Extinction rate of branching run-and-tumble particles

Each site of an infinite chain is empty (0) or holds a particle (moving right, R, or left, L). Strings of adjacent sites change as follows:
R → 0 and L → 0 at rate 1 each
R0 → 0R and 0L → L0 at rate 1 each
R → L and L → R at rate 2 each
R0 → RR and 0L → LL at rate 0.75 each
RL → 00 at rate 0.5
Bound the gap α above the empty state: the supremum of the rates at which the mean particle number decays exponentially from every finite start.

Bounds are rounded outwards (lower ones down, upper ones up). Percentages come from the printed bounds.

Let [w] count the occurrences of a pattern w, with * for any site, and let a prime denote the expected rate of change. Empty sites can be eliminated, as in [R0] = [R] − [RL] − [RR]. Then
[L]′ = −2.25[L] + 2[R] − 0.75[LL] − 1.25[RL]
[R]′ = 2[L] − 2.25[R] − 1.25[RL] − 0.75[RR]
[LL]′ = 0.75[L] − 7.75[LL] + 2[LR] + 1.25[RL] + 1.75[L*L] − 0.75[LLL] − 1.75[LRL] + 0.5[RLL]
[LR]′ = 2[LL] − 8[LR] + 2[RR] + [LLR] + 0.5[LRL] + [LRR] + 0.5[RLR]
[RL]′ = 2[LL] − 6.5[RL] + 2[RR] + 3.5[R*L] − 3.5[RLL] − 3.5[RRL]
[RR]′ = 0.75[R] + 2[LR] + 1.25[RL] − 7.75[RR] + 1.75[R*R] − 1.75[RLR] + 0.5[RRL] − 0.75[RRR]

Lower bounds. These equations need not close. It is enough to find a combination F, at least a multiple of the particle number, with F′ ≤ −γF in every finite configuration; then α ≥ γ.
- F = [L] + [R] has F′ = −0.25[L] − 0.25[R] − 0.75[LL] − 2.5[RL] − 0.75[RR]. On the configurations R, L, RR, RL, LR, LL, −F′/F is 0.25, 0.25, 0.63, 1.50, 0.25, 0.63. In general −F′ − 0.25F = 0.75[RR] + 2.5[RL] + 0.75[LL] ≥ 0, so α ≥ 0.25.
- F = 50[L] + 50[R] − 15[LL] − 8[LR] − 27[RL] − 15[RR] = 30[R] + 35[L] + 8[0R] + 15[0L] + 12[R0] + 5[RR] has F′ = −23.75[L] − 23.75[R] + 8.75[LL] + 4[LR] + 13[RL] + 8.75[RR] − 26.25[L*L] + 11.25[LLL] − 8[LLR] + 22.25[LRL] − 8[LRR] − 94.5[R*L] − 26.25[R*R] + 87[RLL] + 22.25[RLR] + 87[RRL] + 11.25[RRR]. On the configurations R, L, RR, RL, LR, LL, −F′/F is 0.48, 0.48, 0.46, 0.47, 0.47, 0.46. In general −F′ − 0.45F = 0.5[RR] + 1.65[RL] + 2.1[LR] + 0.5[LL] + 1.25[0R0] + 1.25[0L0] + 26.25[R0R] + 94.5[R0L] + 13.75[RRR] + 6.25[RRL] + 2.75[RLR] + 6.25[RLL] + 26.25[L0L] + 6.75[LRR] + 2.75[LRL] + 6.75[LLR] + 13.75[LLL] ≥ 0, so α ≥ 0.45.

Upper bounds. Ending the process once its particles span more than 2 sites only speeds the decay. The shapes R, L, RR, RL, LR, LL then have the generator G = [[−3.75,2,0.75,0,0,0], [2,−3.75,0,0,0,0.75], [2,0,−7.75,2,2,0], [1,1,2,−6.5,0,2], [1,1,2,0,−9.5,2], [0,2,0,2,2,−7.75]]. The vector f = (18, 18, 14, 17, 11, 14) has −Gf = (21, 21, 16.5, 18.5, 12.5, 16.5) ≤ 1.18f, so α ≤ 1.18. Widths 1, 2, 3, 5, 7 with f optimized give 1.75, 1.17, 0.892, 0.674, 0.594 (the last in 2 s).

An F with F′ ≥ −γF likewise gives α ≤ γ. Linear programs over the patterns up to each length, verified in integers, give:
length | α ≥ | α ≤ | seconds
1 | 0.250 | 1.50 | 0.2
2 | 0.469 | 0.965 | 0.2
3 | 0.516 | 0.766 | 0.3
4 | 0.528 | 0.669 | 0.8
5 | 0.532 | 0.616 | 8

So 0.532 ≤ α ≤ 0.594, a width of 10% of the upper bound. Counts of single sites reach 42% of the upper bound.